Freezing one spin at a time: a lower bound for the dianion of 1-phenylhexatriene in the Hubbard model

The neutral parent is C₁₂H₁₂, with the SMILES C=CC=CC=Cc1ccccc1. Its 12 carbons, numbered in that order, have one π orbital each, and the 12 bonds are 1–2–…–12 and 7–12. The Hamiltonian is H = −t Σ hᵢⱼ + U Σ nᵢ↑nᵢ↓, where hᵢⱼ = Σσ (c†ᵢσ cⱼσ + h.c.) hops along a bond. Here t = 1 and U = 4, so energies are in units of t.

We bound E₀, the lowest energy of this finite lattice model with 14 π electrons, from below using only 12×12 matrices.

Bounds are rounded outwards (lower ones down, upper ones up), unless marked “about”. Gaps and percentages come from the printed numbers.

The Hückel levels are ±2.158, ±1.792, ±1.414, ±1 (twice) and ±0.366, so 14 free electrons close a shell below a gap of 0.634. Minimizing the one-body part and the interaction separately gives about −6.73. From above, the best determinant found, which breaks spin symmetry with |n↑ − n↓| up to 0.77, gives 0.774 and a Lanczos vector of spin 0 over 627,264 determinants gives E₀ ≤ −1.023, a correlation energy of 1.797.

Every multiplet has a state with seven electrons of each spin. Write H = H↑ + H↓, where H↑ has the up spins' one-body terms and half of the interaction. The down electrons don't move in H↑ (a Falicov–Kimball model), so its minimum is found by freezing them on seven atoms, raising those by 2, and filling the lowest seven levels. H↓ has the same minimum. There are 792 patterns, in 484 symmetry classes, and all were bounded in interval arithmetic in 0.03 s. These are the lowest eight and the highest two. A bond is cut if just one of its ends holds a frozen electron.

frozen on | equivalent patterns | bonds cut | moving electrons there | energy ≥
{2, 5, 7, 8, 9, 10, 11} | 2 | 7 | 2.69 | −1.0701
{2, 5, 7, 8, 9, 11, 12} | 1 | 7 | 2.69 | −1.0576
{2, 4, 7, 8, 9, 10, 11} | 2 | 7 | 2.68 | −1.0363
{2, 5, 7, 8, 9, 10, 12} | 2 | 7 | 2.69 | −1.0295
{2, 4, 7, 8, 9, 11, 12} | 1 | 7 | 2.68 | −1.0205
{2, 4, 5, 7, 9, 10, 11} | 1 | 9 | 2.71 | −1.0194
{2, 3, 4, 7, 9, 10, 11} | 1 | 7 | 2.65 | −1.0023
{3, 5, 7, 8, 9, 10, 11} | 2 | 7 | 2.66 | −1.0013
{1, 2, 3, 4, 6, 7, 8} | 2 | 4 | 2.60 | −0.2109
{1, 2, 3, 4, 5, 9, 10} | 2 | 3 | 2.77 | −0.1707

With {2, 5, 7, 8, 9, 10, 11} frozen, the filled levels are −1.401, −1.060, −0.522, −0.324, 0.494, 0.604 and 1.139, and the next is 2.478. Before rounding, the filled levels add up to the table's first energy, so E₀ ≥ 2×(−1.0701) = −2.1402. That closes 80% of the distance from −6.73 to the upper bound and leaves 62% of the correlation energy.

Nothing yet makes the frozen and the moving electrons share one density, as the two spins do at Sᶻ = 0 in any multiplet. Adding Σ wᵢ(nᵢ↑ − nᵢ↓) to H↑ and subtracting it from H↓ leaves H unchanged, and keeps the halves mirror images. A moving electron now pays wᵢ and a frozen one −wᵢ. The table gives mean densities per spin and atom for the pattern above, each rounded on its own, and tuned values of w, with w₁ = 0.

equivalent atoms | frozen | moving | trial state | w
1 | 0 | 0.90 | 0.59 | 0
2 | 1 | 0.23 | 0.58 | −0.12
3 | 0 | 0.87 | 0.64 | −0.07
4 | 0 | 0.86 | 0.59 | −0.06
5 | 1 | 0.24 | 0.60 | −0.08
6 | 0 | 0.85 | 0.61 | −0.04
7 | 1 | 0.37 | 0.58 | −0.15
8, 12 | 1/2 | 0.67 | 0.56 | −0.09
9, 11 | 1 | 0.41 | 0.55 | −0.11
10 | 1 | 0.52 | 0.58 | −0.1

lowest patterns now | bonds cut | filled levels' sum ≥ | Σw over the pattern | energy ≥
{1, 3, 4, 5, 6, 7, 10} | 6 | −1.3343 | −0.5 | −0.8343
{3, 5, 7, 8, 9, 11, 12} | 7 | −1.5305 | −0.7 | −0.8305
{3, 5, 6, 7, 8, 9, 11} | 7 | −1.4805 | −0.65 | −0.8305
{1, 2, 3, 4, 6, 8, 11} | 7 | −1.3199 | −0.49 | −0.8299
{3, 5, 7, 8, 9, 10, 11} | 7 | −1.5387 | −0.71 | −0.8287
{1, 2, 4, 7, 9, 10, 11} | 8 | −1.4775 | −0.65 | −0.8275

So E₀ ≥ 2×(−0.8343) = −1.6686, and the gap shrinks by 42%, to 36% of the correlation energy. For other U and electron numbers N the same steps give:

U | N | a lowest pattern at w = 0 | bonds cut | E₀ ≥ | with tuned w | E₀ ≤ (determinant)
−4 | 14 | {1, 3, 4, 6, 8, 10, 12} | 11 | −35.679 | −35.338 | −33.241
0.5 | 14 | {2, 5, 7, 8, 9, 10, 11} | 7 | −12.897 | −12.736 | −12.659
2 | 14 | {2, 5, 7, 8, 9, 10, 11} | 7 | −7.907 | −7.470 | −6.478
8 | 14 | {2, 5, 7, 8, 9, 10, 11} | 7 | 7.683 | 8.028 | 11.067
16 | 14 | {3, 4, 5, 6, 7, 8, 12} | 3 | 24.705 | 24.998 | 27.859
4 | 12 | {1, 3, 5, 7, 9, 11} | 12 | −8.111 | −8.111 | −5.622
4 | 16 | {3, 4, 7, 8, 9, 10, 11, 12} | 3 | 5.001 | 5.489 | 7.748